The magnetization curve of a spin-½ Heisenberg strip with three sites, four triangles and one square per cell

Each cell n ∈ ℤ has spins aₙ, bₙ and cₙ of length ½ (ħ = 1), and

H = H₀ − h Sᶻ_total, with H₀ = Σₙ [aₙ·bₙ + aₙ·cₙ + bₙ·cₙ + cₙ·aₙ₊₁ + cₙ·bₙ₊₁ + aₙ·aₙ₊₁ + bₙ·bₙ₊₁].

Bound M, the ground state's Sᶻ per cell, for h ≥ 0.

Bounds on energies, M and h are rounded outwards (lower ones down, upper ones up). Widths come from the printed bounds.

Let e(h) be the ground-state energy per cell. At h = 2, the translates of

K = 0.5 a₁·b₁ + 0.5 a₂·b₂ + a₁·c₁ + b₁·c₁ + c₁·a₂ + c₁·b₂ + a₁·a₂ + b₁·b₂ − aᶻ₁ − aᶻ₂ − bᶻ₁ − bᶻ₂ − 2 cᶻ₁

add up to H. The lowest sectors of K begin at −1.531 for total Sᶻ = −½ (10 states), −(7 + 2√3)/4 ≈ −2.61603 for ½ (10), −2.25 for 3/2 (5) and −1.25 for 5/2 (1). So e(2) ≥ −2.617.

Below, L ≤ e comes in the same way from clusters of up to ten spins, with the best added operator that cancels between translates. These are separate certificates, which are not printed, and L(2) = −2.292 improves on the bound from K. A matrix-product state with ⟨H₀⟩ ≤ ε and magnetization m (both rounded safely) gives e ≤ U = ε − hm, rounded up. Reversing all spins shows that M ≥ 0 for h > 0. A ground state at h is a trial state at h′, so (h′ − h)M ≤ U(h) − L(h′), and the best h′ on each side gives the last column. A cluster certificate proves M = 1.5 for h > 4.001.

h | ε | m | U | L | proved M
0 | −1.4735 | 0 | −1.4735 | −1.519 | within ±0.20
0.4 | −1.4363 | 0.1721 | −1.5051 | −1.55 | 0 to 0.39
0.8 | −1.219 | 0.5 | −1.619 | −1.661 | 0.17 to 0.55
1.2 | −1.219 | 0.5 | −1.819 | −1.856 | 0.39 to 0.60
1.6 | −1.219 | 0.5 | −2.019 | −2.057 | 0.44 to 0.69
2 | −0.9208 | 0.6601 | −2.241 | −2.292 | 0.48 to 0.86
2.4 | −0.6309 | 0.7921 | −2.5319 | −2.583 | 0.59 to 0.97
2.8 | −0.2871 | 0.9242 | −2.8748 | −2.922 | 0.72 to 1.09
3.2 | 0.1282 | 1.0626 | −3.2721 | −3.307 | 0.87 to 1.23
3.6 | 0.6291 | 1.2098 | −3.7261 | −3.766 | 1.04 to 1.31
4 | 1.75001 | 1.5 | −4.24999 | −4.25001 | 1.20 to 1.5
4.4 | 1.75 | 1.5 | −4.85 | −4.85 | 1.5

The trial states stay at m ≈ 1/2 (1/3 of saturation) from h = 0.8 to 1.6, but with U − L up to 0.042 there, M is held only loosely. The trial state at h = 0.8 has, averaged over n, ⟨aᶻₙ⟩ = 0.032, ⟨bᶻₙ⟩ = 0.032, ⟨cᶻₙ⟩ = 0.437, ⟨aₙ·bₙ⟩ = −0.340, ⟨aₙ·cₙ⟩ = −0.050, ⟨bₙ·cₙ⟩ = −0.050, ⟨cₙ·aₙ₊₁⟩ = −0.050, ⟨cₙ·bₙ₊₁⟩ = −0.050, ⟨aₙ·aₙ₊₁⟩ = −0.340 and ⟨bₙ·bₙ₊₁⟩ = −0.340.

At h = 1.2, the rows 0.8 and 2 give (−1.661 + 1.819)/0.4 ≤ M ≤ (−1.819 + 2.292)/0.8. That interval depends on the cluster (a run of sites in the order a₁, b₁, c₁, a₂, …) as follows.

best of up to three clusters of each length, by the sum of both L | L(0.8) | L(2) | M(1.2) | width, as a part of saturation | time
a₁…b₂ | −2.017 | −2.617 | 0 to 1.00 | 67% | 0.07 s
a₁…c₂ | −2.017 | −2.617 | 0 to 1.00 | 67% | 0.1 s
a₁…a₃ | −1.833 | −2.437 | 0 to 0.78 | 52% | 0.2 s
a₁…b₃ | −1.717 | −2.33 | 0.25 to 0.64 | 26% | 0.6 s
b₁…a₄ | −1.676 | −2.32 | 0.35 to 0.63 | 19% | 2 s
first table (up to 10 spins) | −1.661 | −2.292 | 0.39 to 0.60 | 14% | 12 s

The rounded table can't prove an exactly flat plateau, but it limits how wide one can be. A state of magnetization M has ⟨H₀⟩ ≥ L + hM for every row of the first table. To be a ground state it must lie at or below every trial energy, which is possible only between the fields listed here for chosen values of M.

M | ⟨H₀⟩ ≥ | lowest h | highest h
0 | −1.519 | 0 | (−1.4363 + 1.519)/0.1721 ≤ 0.49
1/2 | −1.256 | (−1.256 + 1.4363)/(0.5 − 0.1721) ≥ 0.54 | (−0.9208 + 1.256)/(0.6601 − 0.5) ≤ 2.10
1 | −0.107 | (−0.107 + 0.6309)/(1 − 0.7921) ≥ 2.51 | (0.6291 + 0.107)/(1.2098 − 1) ≤ 3.51